Two protons and four neutrons in the 0d5/2 shell with J = 0 and J = 2 pairing: bounds on the lowest I = 2, T = 1 level

Two protons and four neutrons occupy one j = 5/2 orbit, a finite basis of 12 states, as in the simplest model of ²²Ne on a ¹⁶O core. In MeV,
H = −n₀ − n₂,
where n_J counts the pairs of angular momentum J = 0, …, 5 (isospin 1 for even J, 0 for odd). Bound E, the lowest of the five levels with total spin I = 2 and isospin T = 1.

Bounds are rounded outwards (lower ones down, upper ones up). Gaps and percentages come from the printed numbers.

⟨H⟩ depends only on the mean n_J ≥ 0, so minimizing it under any conditions that every state obeys bounds E from below. There are 6·5/2 = 15 pairs, so E ≥ 15·(−1) = −15. Written as a sum over pairs, T² fixes Y = n₀ + n₂ + n₄ at T(T + 1)/2 + 3·6·4/8 = 10. Likewise I² fixes X = 2 n₁ + 6 n₂ + 12 n₃ + 20 n₄ + 30 n₅ at I(I + 1) + 6·4·j(j + 1) = 6 + 210 = 216. These sum rules give −9.58, at n₂ = 67/7, n₄ = 3/7 and n₅ = 5.

The square of the rank-k multipole operator (k = 2, …, 5) can't be negative. Recoupled into pairs, it is G_k = 6 + 2 Σ R_k(J) n_J ≥ 0, with R_k(J) = −6(−1)^J{5/2 5/2 J; 5/2 5/2 k} (a 6j symbol). The isovector one (k ≥ 1) is G′_k = 18 + 2 (Σ_(J even) − 3 Σ_(J odd)) R_k(J) n_J ≥ 0. The SO(5) quasi-spin Casimir gives n₀ = [(6 − v)(12 − v)/4 + t(t + 1) − 2]/6 at seniority v and reduced isospin t. State counting allows (v, t) = (2, 1), (4, 1) and (4, 0), with n₀ = 5/3, 2/3 and 1/3, so 1/3 ≤ n₀ ≤ 5/3.

Of these 11 inequalities the minimum violates four. Each step imposes the violated one that raises the bound most. Bounds come from the unrounded minima.
1. G′₁ = 18 − (70 n₀ − 186 n₁ + 46 n₂ − 66 n₃ − 10 n₄ + 150 n₅)/35 is −15.9 there. Imposing G′₁ ≥ 0 gives E ≥ −7.09, at n₁ ≈ 1.24, n₂ = 397/56, n₄ = 163/56 and n₅ ≈ 3.76. In its place, G₅ (which was −0.84) would give −8.97, G₄ (which was −3.5) would give −9.12 and n₀ ≥ 1/3 would give −9.43.
2. Imposing n₀ ≥ 1/3 gives E ≥ −6.95, at n₀ = 1/3, n₁ ≈ 1.24, n₂ ≈ 6.61, n₄ = 171/56 and n₅ ≈ 3.76. In its place, G₄ (which was −2.2) would give −7.07.
3. G₄ = 6 + (42 n₀ − 6 n₁ − 21 n₂ + 19 n₃ − 7 n₄ + n₅)/21 is −1.14 there. Imposing G₄ ≥ 0 gains nothing, but moves the minimum to n₀ = 1/3, n₁ = 39/70, n₂ ≈ 6.613, n₃ ≈ 1.064, n₄ = 171/56 and n₅ ≈ 3.379.
Now all 11 hold. The linear program's multipliers give a certificate, in which no term after the first is negative in this sector. Using Σ n_J = 15,
H = −389/56 + (5/32) G′₁ + (3/7) (n₀ − 1/3) − (5/28) (Y − 10) + (3/56) (X − 216) ≥ −389/56.
Leaving out one group at a time, the linear program falls to −7.97 without the G′_k and to −7.07 without seniority, and can spare the even-rank G_k or the odd-rank G_k.

Trial states in this sector bound E from above. One of greatest G₂, with n_J ≈ 1.54, 1.13, 4.07, 0.82, 4.39, 3.06, gives E ≤ −5.60. The best I = 2, T = 1 vector in 24 determinants (9 ms), with n_J ≈ 0.39, 0.73, 5.50, 1.60, 4.10, 2.68, gives E ≤ −5.89. The best vector's excess of 1.06 MeV over −6.95 comes from the certificate's terms (multiplier times value in the unrounded state), led by (5/32)·6.54 for G′₁ (96%) and (3/7)·0.0616 for (n₀ − 1/3) (2%). The other 2% is rounding.

For O of the form a†a†a† (T1) or a†a†a (T2), the three-body terms of O†O + OO† ≥ 0 cancel, which leaves 25 matrix conditions on the n_J, of size ≤ 6. Step 3 violates eight, above all T2 at rank 7/2 and isospin 1/2. That one implies 40 n₀ + 174 n₁ − 52 n₂ + 184 n₃ + 25 n₄ − 55 n₅ ≥ 0, where step 3 has −147, and this cut alone gives −6.72. With all 25, a minimum (uncertified) has n_J ≈ 0.33, 0.56, 5.84, 1.67, 3.83, 2.78.
conditions | E ≥ | gap | time
sum rules | −9.58 | 195% | <1 ms
linear program | −6.95 | 56% | 1 ms
+ T1 | −6.45 | 30% | 10 ms
+ T2 | −6.18 | 15% | 40 ms
Gaps to the upper bound are shares of the 1.89 MeV of binding below −4.00, the mean energy of all T = 1 states. So −6.18 ≤ E ≤ −5.89 MeV, with the lower bound from the T2 row, whose own certificate isn't printed.

Adding ⟨H⟩ ≤ −5.89 and extremizing each n_J encloses its mean in the true lowest state.
J | linear program | + T1, T2
0 | 0.33 to 1.67 | 0.33 to 1.60
1 | 0.00 to 1.73 | 0.24 to 1.26
2 | 4.22 to 6.62 | 4.29 to 5.84
3 | 0.00 to 2.76 | 0.60 to 2.37
4 | 3.05 to 4.11 | 3.82 to 4.11
5 | 2.24 to 3.76 | 2.38 to 3.20
An average state of this isospin has n₂ = 10/3, so the lowest one has at least 1.2 times as many J = 2 pairs.